A stack of four layers of electrons and holes

Fermions with the Coulomb interaction fill parallel planes, each with density 1/(πr_s²) and a neutralizing background in that plane, with no tunnelling. In Hartree units, we bound the ground-state energy per particle, ε, for d = 0.4, 1 and 3.

Layer | Height z | Charge | r_s | Flavours | Principal masses
1 | 0 | −1 | 0.8 | 1 | 0.5, 4.5
2 | d | −1 | 2 | 4 | 1
3 | 2d | 1 | 0.6 | 4 | 5, 10
4 | 3d | 1 | 1 | 4 | 1

Bounds on ε are rounded outwards (lower ones down, upper ones up). Gaps and the trial's gain come from the printed numbers.

A layer with ν flavours has kinetic energy at least t = 1/(ν m r_s²), and its Fermi sea has the exchange energy −8/(3π√ν r_s), with m the masses' geometric mean and exchange reduced by the ellipse. From above, each layer is independently a sea, a polarized sea or a crystal (a polarized determinant of Gaussians on a triangular lattice). Let x be its share of the particles.

Layer | Share x | t | Exchange | Best state | Kinetic | Potential
1 | 225/805 | 1.0417 | −0.986 | sea | 1.04167 | −0.98613
2 | 36/805 | 0.0625 | −0.212 | polarized | 0.25000 | −0.42441
3 | 400/805 | 0.0982 | −0.702 | polarized | 0.39284 | −1.40416
4 | 144/805 | 0.2500 | −0.424 | sea | 0.25000 | −0.42441
So Σxt = 0.3875 and ε ≤ −0.525.

From below (Onsager, Lieb–Narnhofer), smear each charge of layer i, and its background, over a ball of radius Rᵢ, and let zᵢⱼ be the layers' distances. By Newton's theorem that can only lower repulsion, and leaves attraction alone if Rᵢ + Rⱼ ≤ zᵢⱼ. The smeared energy is positive, once the self-energies 3x/(5R) are added. A sheet's potential is −2πn|z|, so unsmearing the backgrounds costs xᵢ⟨|zᵢⱼ + h − h′| − zᵢⱼ⟩/r_s,j² for each ordered pair of layers, h and h′ being heights in their balls. Within a layer that's 18xR/(35r_s²). For hollow shells 3/5 and 18/35 become 1/2 and 2/3.

d = 0.4 | 1 | 2 | 3 | 4
R | 0.508 | 0.108 | 0.292 | 0.661
R/r_s | 0.64 | 0.054 | 0.49 | 0.66
self-energy | 0.3301 | 0.2484 | 1.0210 | 0.1624
own background | 0.1141 | 0.0006 | 0.2073 | 0.0608
Opposite charges about touch for 1–3 (0.508 + 0.292 ≤ 0.8), 2–3 (0.108 + 0.292 ≤ 0.4) and 1–4 (0.508 + 0.661 ≤ 1.2). The overlap 3–4 (0.292 + 0.661 > 0.4) costs 0.0301 and 1–2 (0.508 + 0.108 > 0.4) costs 0.0005. So ε ≥ 0.3875 − 1.7619 − 0.3828 − 0.0306, which certifies −1.788.

d = 1 | 1 | 2 | 3 | 4
R | 0.86 | 0.42 | 0.58 | 0.95
R/r_s | 1.1 | 0.21 | 0.97 | 0.95
self-energy | 0.1950 | 0.0639 | 0.5140 | 0.1130
own background | 0.1932 | 0.0024 | 0.4117 | 0.0874
Opposite charges about touch for 2–3 (0.42 + 0.58 ≤ 1). The overlap 3–4 (0.58 + 0.95 > 1) costs 0.0039. The remaining overlap 1–2 costs less than 0.0001. So ε ≥ 0.3875 − 0.8859 − 0.6947 − 0.0040, which certifies −1.198.

d = 3 | 1 | 2 | 3 | 4
R | 0.86 | 2.16 | 0.65 | 1.08
R/r_s | 1.1 | 1.1 | 1.1 | 1.1
self-energy | 0.1950 | 0.0124 | 0.4587 | 0.0994
own background | 0.1932 | 0.0124 | 0.4614 | 0.0994
The overlap 1–2 costs less than 0.0001. So ε ≥ 0.3875 − 0.7655 − 0.7664 − 0.0001, which certifies −1.145.

ε ≥ | d = 0.4 | d = 1 | d = 3
equal shells | −2.381 (R = 0.2) | −1.282 (R = 0.5) | −1.249 (R = 0.61)
unequal shells | −1.637 | −1.234 | −1.205
unequal balls | −1.788 | −1.198 | −1.145
best gap/0.913, the trial's gain over Σxt | 122% | 74% | 68%